Building the Kantorovich potential of three electrons on 8 sites of a triangular lattice

A finite lattice model has three electrons, at most one per site. Along two unit vectors at 60°, the sites are A (2,0), B (1,1), C (2,1), D (3,1), E (0,2), F (1,2), G (2,2), H (3,2):

    A
   B C D
  E F G H

The gate-screened pair energy 100(1/r − 1/√(r² + 9)) is rounded to w = 68, 29, 22, 13, 10 at squared distances r² = 1, 3, 4, 7, 9. The mean occupations are ρ = A 0.2, B 0.5, C 0.5, D 0.2, E 0.6, F 0.4, G 0.5, H 0.1. A plan is a mixture of configurations (lists of occupied sites) with these means, and V is the least mean repulsion of any plan. No quantum state with these occupations has less.

The pair energies are
   B  C  D  E  F  G  H
A 68 68 29 22 29 22 13
B    68 22 68 68 29 13
C       68 29 68 68 29
D          13 29 68 68
E             68 22 10
F                68 22
G                   68

Given any potential u on the sites, call a configuration's repulsion minus its sum of u its net energy. If c is the lowest of the 56 net energies, averaging gives V ≥ c + Σ u_i ρ_i. Start from the potential of ρ less the one unit of charge nearest the site (its own first), rounded: u = A 57, B 102, C 109, D 57, E 68, F 116, G 80, H 33. The lowest is BDF, with c = 119 − 102 − 57 − 116 = −156, so V ≥ −156 + 258.8 = 102.8.

If every lowest configuration has at most k electrons in a set S, but ρ(S) > k, raising u on S by δ gains δ(ρ(S) − k), until a fuller configuration ties. Each step scans many sets for an S with a large gain. It lists the configurations that are lowest, then one that ties with them soonest and its present net energy.
1. S = ABCEFG has ρ = 2.7 but gets 2 from BDF. AEG has 3 there, at 66 − 57 − 68 − 80 = −139, so δ = 17. Now u = (74, 119, 126, 57, 85, 133, 97, 33), c = −190, V ≥ 114.7.
2. S = ABC has ρ = 1.2 but gets 1 from AEG, BDF. BCG has 2 there, at 165 − 119 − 126 − 97 = −177, so δ = 13. Now u = (87, 132, 139, 57, 85, 133, 97, 33), c = −203, V ≥ 117.3.
3. S = BEH has ρ = 1.2 but gets 1 from AEG, BCG, BDF. BEG has 2 there, at 119 − 132 − 85 − 97 = −195, so δ = 8. Now u = (87, 140, 139, 57, 93, 133, 97, 41), c = −211, V ≥ 118.9.
4. S = ABCEF has ρ = 2.2 but gets 2 from AEG, BCG, BDF, BEG, BFH. BCF has 3 there, at 204 − 140 − 139 − 133 = −208, so δ = 3. Now u = (90, 143, 142, 57, 96, 136, 97, 41), c = −217, V ≥ 119.5.
5. S = CDEH has ρ = 1.4 but gets 1 from AEG, BCF, BCG, BDF, BEG, BFH. BCE has 2 there, at 165 − 143 − 142 − 96 = −216, so δ = 1. Now u = (90, 143, 143, 58, 97, 136, 97, 42), c = −218, V ≥ 119.9.

The lowest configurations can now be mixed into ρ, and such a plan attains the bound:
probability | configuration | repulsion | sum of u
0.3 | CEG | 29 + 68 + 22 = 119 | 337
0.2 | AEG | 22 + 22 + 22 = 66 | 284
0.2 | BDF | 22 + 68 + 29 = 119 | 337
0.1 | BCE | 68 + 68 + 29 = 165 | 383
0.1 | BCF | 68 + 68 + 68 = 204 | 422
0.1 | BFH | 68 + 13 + 22 = 103 | 321
Hence V = 0.3·119 + 0.2·66 + 0.2·119 + 0.1·165 + 0.1·204 + 0.1·103 = 119.9, which is 64.37 below the mean field, Σ_{i<j} w_ij ρ_i ρ_j = 184.27. Relative to that 64.37, the gap was 27% initially, 8.1% after step 1, 1.6% after step 3 and 0.62% after step 4.